Ising model on the spinel cation lattice, with J₁, J₂, J₄ and Y

The infinite spinel cation lattice has sites (1,1,−3), (3,−1,−1) of type A and (0,0,0), (2,2,0), (2,0,2), (0,2,2) of type B, repeated with periods (4,4,0), (4,0,4) and (0,4,4), with metric R² = x² + y² + z². Each site has a spin σ = ±1, and H = Σ J σᵢσⱼ + Σ Y σᵢσⱼσₖσₗ, counting each pair once, with couplings labelled by symmetry class. Y acts on every image of the regular tetrahedron (0,0,0), (2,2,0), (2,0,2), (0,2,2) (1/3 per site).

class | R² | example | pairs per site
1 | 8 | (0,0,0) to (2,2,0), B–B | 2
2 | 11 | (−3,1,1) to (0,0,0), A–B | 4
4 | 24 | (0,0,0) to (4,−2,2), B–B | 4

Bound the ground-state energy per site, E₀, for (J₁, J₂, J₄, Y) = (5, −2, −1, 3), (10, 7, −2, 3), (3, 2, 1, 1) and (−4, −1, 1, 1).

With spatial averages C = ⟨σᵢσⱼ⟩ and U = ⟨σᵢσⱼσₖσₗ⟩, the energy per site is E = 2J₁C₁ + 4J₂C₂ + 4J₄C₄ + (1/3)YU. An inequality that holds in every state of a small cluster can be averaged over all the cluster's symmetry images. That makes it a linear constraint on these moments in any configuration, periodic or not. Below, a, b, c, … are the values on a cluster's sites, in order, and brackets give the classes of their pairs. Each step adds a constraint that the last optimum violates, and minimizes E again. The steps were picked from a wider search, with the final certificate known.

For (5, −2, −1, 3), E = 10C₁ − 8C₂ − 4C₄ + U. Term by term, E ≥ −23 at the moments (C₁, C₂, C₄, U) = (−1, 1, 1, −1).
On the triangle a (0,0,0), b (−3,1,1), c (0,2,2) [ac in class 1; ab, bc in 2], ⟨(a−b+c)²⟩ = 3 + 2C₁ − 4C₂ ≥ 1, as the sum is odd, so L₁ = 1 + C₁ − 2C₂ ≥ 0. It was −2 at the last optimum; now linear programming gives E ≥ −15 at (−1, 0, 1, −1).
On the triangle a (0,0,0), b (2,2,0), c (4,−2,2) [ab in 1; ac, bc in 4], (a+b−c)² ≥ 1 gives L₂ = 1 + C₁ − 2C₄ ≥ 0. It was −2; now E ≥ −11 at (−1, 0, 0, −1).
On (0,0,0), (2,2,0), (2,0,2) [all pairs in class 1], (a+b+c)² ≥ 1 gives L₃ = 1 + 3C₁ ≥ 0. It was −2; now E ≥ −25/3 at (−1/3, 1/3, 1/3, −1).
On the regular tetrahedron a (0,0,0), b (2,2,0), c (2,0,2), d (0,2,2) [all pairs in class 1; abcd in U], ⟨(1−a)(1−b)(1−c)(1−d) + (1+a)(1+b)(1+c)(1+d)⟩ = 2 + 12C₁ + 2U, so L₄ = 1 + 6C₁ + U ≥ 0. It was −2; now E ≥ −7 at (0, 1/2, 1/2, −1).
The certificate is E + 7 = 4L₁ + 2L₂ + (2/3)L₄ + (1/3)(1 + U), in which no term is negative. From above, a search of periodic cells suggests σ = +1 only at (2,4,−2), (0,0,0), (4,−2,2), (−2,2,4), with periods (8,0,0), (0,8,0), (0,0,8) (24-site cell). Per cell 24 of 48, 24 of 96 and 24 of 96 pairs are antiparallel, which matches the optimum, so E₀ = −7.
Relative to the ordering energy (a uniformly random configuration’s energy minus this one’s), 7, the gap went 229%, 114%, 57%, 19%, 0, and dropping one constraint reopens it to 67% (L₁), 29% (L₂) or 19% (L₄). For general couplings the multipliers are −2J₂ on L₁, −2J₄ on L₂, (J₁ + J₂ + J₄)/3 on L₄ and (Y − J₁ − J₂ − J₄)/3 on (1 + U). Varying J₄ alone, the proof holds for −3 ≤ J₄ ≤ 0. Above 0 the structure is beaten by σ = +1 only where x + y + z ≡ 0 mod 8 (6-site cell), with moments (0, 1/2, 0, −1).

For (10, 7, −2, 3), E = 20C₁ + 28C₂ − 8C₄ + U. With L₁ to L₄, E ≥ −109/3 at (−1/3, −1, 1/3, 1).
On the sites of L₁, (a+b+c)² ≥ 1 gives L₅ = 1 + C₁ + 2C₂ ≥ 0. It was −4/3; now E ≥ −19 at (0, −1/2, 1/2, −1).
The certificate is E + 19 = 4L₂ + (1/3)L₄ + 14L₅ + (2/3)(1 + U). Take σ = −1 only at (2,4,−2), (3,−1,−1), (−1,3,−1), (0,0,0), (5,1,1), (1,5,1), (4,−2,2), (−1,−1,3), (3,3,3), (−2,2,4), (1,1,5), (5,5,5), with periods (8,0,0), (0,8,0), (0,0,8) (24-site cell). Per cell 24 of 48, 72 of 96 and 24 of 96 pairs are antiparallel, which matches the optimum, so E₀ = −19.
Relative to the ordering energy, 19, the gap went 91%, 0, and dropping one constraint reopens it to 21% (L₂), 3.5% (L₄) or 91% (L₅). The simpler choice of σ = −1 only where x − y + z ≡ 3, 4, 5 mod 8 (6-site cell) has moments (0, −1/2, 0, −1), so the certificate's nonzero term is L₂ = 1, and it lies 4·1 = 4 above the lower bound.

For (3, 2, 1, 1), E = 6C₁ + 8C₂ + 4C₄ + (1/3)U. With L₁ to L₅, E ≥ −25/3 at (−1/3, −1/3, −1, 1).
On (0,0,0), (−3,1,1), (−2,4,2) [ab, bc in 2; ac in 4], (a+b+c)² ≥ 1 gives L₆ = 1 + 2C₂ + C₄ ≥ 0. It was −2/3; now E ≥ −17/3 at (−1/3, −1/3, −1/3, 1).
On a (0,−2,−2), b (3,−1,−1), c (0,0,0), d (2,2,0), e (2,0,2) [ac, cd, ce, de in 1; ab, bc, bd, be in 2; ad, ae in 4], ⟨(a+b+c+d+e)²⟩ = 5 + 8C₁ + 8C₂ + 4C₄ ≥ 1, so L₇ = 1 + 2C₁ + 2C₂ + C₄ ≥ 0. It was −2/3; now E ≥ −13/3 at (0, −1/2, 0, −1).
The certificate is E + 13/3 = (1/3)L₄ + 2L₆ + 2L₇. Take σ = −1 only where x − y + z ≡ 3, 4, 5 mod 8 (6-site cell). Per cell 6 of 12, 18 of 24 and 12 of 24 pairs are antiparallel, which matches the optimum, so E₀ = −13/3.
Relative to the ordering energy, 13/3, the gap went 92%, 31%, 0, and dropping one constraint reopens it to 46% (L₆) or 31% (L₇). Dropping just L₄ costs nothing. For general couplings the multipliers are Y/3 on L₄, 2J₂ − 4J₄ on L₅, J₂ + 2J₄ + Y − J₁ on L₆ and J₁ − J₂ + 2J₄ − Y on L₇. Varying J₂ alone, the proof holds for 2 ≤ J₂ ≤ 4.

For (−4, −1, 1, 1), E = −8C₁ − 4C₂ + 4C₄ + (1/3)U. With L₁ to L₇, E ≥ −49/3 at (1, 1, −1, −1).
On (−2,−2,0), (0,0,0), (2,0,2) [ab, bc in 1; ac in 4], (a−b+c)² ≥ 1 gives L₈ = 1 − 2C₁ + C₄ ≥ 0. It was −2; now E ≥ −25/3 at (1, 1, 1, −1).
On the regular tetrahedron a (0,0,0), b (2,2,0), c (2,0,2), d (0,2,2), add these lines, whose means follow the arrows:
  −(ab + ac + ad + bc + bd + cd) → −6C₁
  3abcd → 3U
Over 2⁴ states the least sum is −3, so L₉ = 1 − 2C₁ + U ≥ 0. It was −2; now E ≥ −23/3 at (1, 1, 1, 1).
The certificate is E + 23/3 = (2/3)L₁ + 4L₈ + (1/3)L₉ + (8/3)(1 − C₂). Take σ = +1 everywhere. Per cell 0 of 12, 0 of 24 and 0 of 24 pairs are antiparallel, which matches the optimum, so E₀ = −23/3.
Relative to the ordering energy, 23/3, the gap went 113%, 8.7%, 0, and dropping one constraint reopens it to 8.7% (L₁), 104% (L₈) or 8.7% (L₉). As U = 1 + 2L₁ + L₉ − 4(1 − C₂), and U ≤ 1 always, any configuration within ε of E₀ has 1 − (3/2)ε ≤ U ≤ 1.

The searches whose results were kept took 1 s.